Five strictly correlated electrons in a row of three model atoms

On a continuous line, the density ρ is a sum of normalized peaks, with weights 0.9 for exp(−2|x|), 3.1 for exp(−2|x − 3|) and 1 for exp(−2|x − 8|). Pairs at distance d repel with w = 1/d. V is the least mean repulsion of any plan, a joint distribution of the five positions with density ρ.

Bounds on the repulsion are rounded outwards (lower ones down, upper ones up), but the terms of a sum to the nearest. Gaps come from the printed numbers.

Let N(x) be the mean number to the left of x. For falling, convex w, Seidl's plan is optimal (Colombo, De Pascale and Di Marino): draw t uniformly from (0, 1), and put the electrons where N(x) = t, t + 1, t + 2, t + 3 and t + 4. It keeps the count in every interval as steady as whole numbers allow. Here the electrons' territories meet at x = 1.70, 2.83, 3.22 and 5.78.

To bound its energy, cut t into K equal slices. Since w is convex, a pair's mean repulsion in a slice is at least w at its mean distance (Jensen), and at most the chord of w there, drawn across all distances that the positions' ranges allow (w at the least, if they are unbounded). For K = 5, with the chords from unrounded positions:
t | ranges of the positions | mean positions | repulsion ≥ | ≤
0 to 0.2 | −∞ to −0.41, 1.70 to 2.19, 2.83 to 2.91, 3.22 to 3.33, 5.78 to 7.54 | −0.910, 1.979, 2.872, 3.273, 7.071 | 0.346 + 0.264 + 0.239 + 0.125 + 1.120 + 0.773 + 0.196 + 2.494 + 0.238 + 0.263 ≥ 6.05 | 6.66
0.2 to 0.4 | −0.41 to −0.06, 2.19 to 2.44, 2.91 to 2.98, 3.33 to 3.47, 7.54 to 7.89 | −0.217, 2.323, 2.949, 3.399, 7.735 | 0.394 + 0.316 + 0.277 + 0.126 + 1.597 + 0.929 + 0.185 + 2.222 + 0.209 + 0.231 ≥ 6.48 | 6.77
0.4 to 0.6 | −0.06 to 0.19, 2.44 to 2.60, 2.98 to 3.05, 3.47 to 3.68, 7.89 to 8.11 | 0.058, 2.526, 3.017, 3.569, 8.000 | 0.40519 + 0.33795 + 0.28482 + 0.12591 + 2.03666 + 0.95877 + 0.18268 + 1.81159 + 0.20068 + 0.22568 ≥ 6.56 | 6.84
0.6 to 0.8 | 0.19 to 0.68, 2.60 to 2.73, 3.05 to 3.13, 3.68 to 4.02, 8.11 to 8.46 | 0.40, 2.67, 3.09, 3.83, 8.27 | 0.441 + 0.372 + 0.292 + 0.127 + 2.381 + 0.862 + 0.179 + 1.351 + 0.193 + 0.225 ≥ 6.42 | 6.74
0.8 to 1 | 0.68 to 1.70, 2.73 to 2.83, 3.13 to 3.22, 4.02 to 5.78, 8.46 to ∞ | 1.191, 2.781, 3.173, 4.495, 8.958 | 0.629 + 0.505 + 0.303 + 0.129 + 2.551 + 0.583 + 0.162 + 0.756 + 0.173 + 0.224 ≥ 6.01 | 6.92

Averaging over the slices, with the last upper bound standing for V in gap/V:
K | V ≥ | V ≤ | gap/V | time
1 | 5.79 | no bound | – | 0.01 s
2 | 6.16 | 9.18 | 48% | 0.02 s
5 | 6.304 | 6.786 | 7.6% | 0.04 s
20 | 6.348 | 6.386 | 0.60% | 0.1 s
100 | 6.35169 | 6.35424 | 0.040% | 0.6 s
500 | 6.351904 | 6.352154 | 0.0039% | 3 s

The dual certificate is the Kantorovich potential u, whose slope at x is the leftward force from the other electrons when one is at x. With u(−∞) = 0, uncertified and from unrounded positions:
x | ρ | N(x) | the others | u′ | u
−1 | 0.12 | 0.061 | 1.9, 2.9, 3.3, 7.0 | 0.26 | 1.00
0 | 0.91 | 0.454 | 2.5, 3.0, 3.5, 8.0 | 0.37 | 1.32
1 | 0.18 | 0.867 | 2.8, 3.2, 4.2, 8.7 | 0.65 | 1.79
2 | 0.44 | 1.102 | −0.7, 2.9, 3.3, 7.2 | 1.83 | 2.88
3 | 3.1 | 2.449 | 0.0, 2.5, 3.5, 7.9 | −0.09 | 6.94
4 | 0.42 | 3.790 | 0.6, 2.7, 3.1, 8.4 | −1.96 | 2.72
5 | 0.059 | 3.973 | 1.6, 2.8, 3.2, 9.5 | −0.56 | 1.66
6 | 0.026 | 4.005 | −2.2, 1.7, 2.8, 3.2 | −0.30 | 1.28
7 | 0.14 | 4.067 | −1.0, 1.9, 2.9, 3.3 | −0.18 | 1.04
8 | 1.0 | 4.500 | 0.1, 2.5, 3.0, 3.6 | −0.14 | 0.89
9 | 0.14 | 4.932 | 1.4, 2.8, 3.2, 4.6 | −0.12 | 0.75

Moving the peaks, with their shapes fixed (K = 200):
centres | V ≥ | V ≤
0, 1.5, 4 | 8.3225 | 8.3240
0, 2.25, 6 | 6.9966 | 6.9978
0, 4.5, 12 | 5.74859 | 5.74949
0, 6, 16 | 5.4632 | 5.4643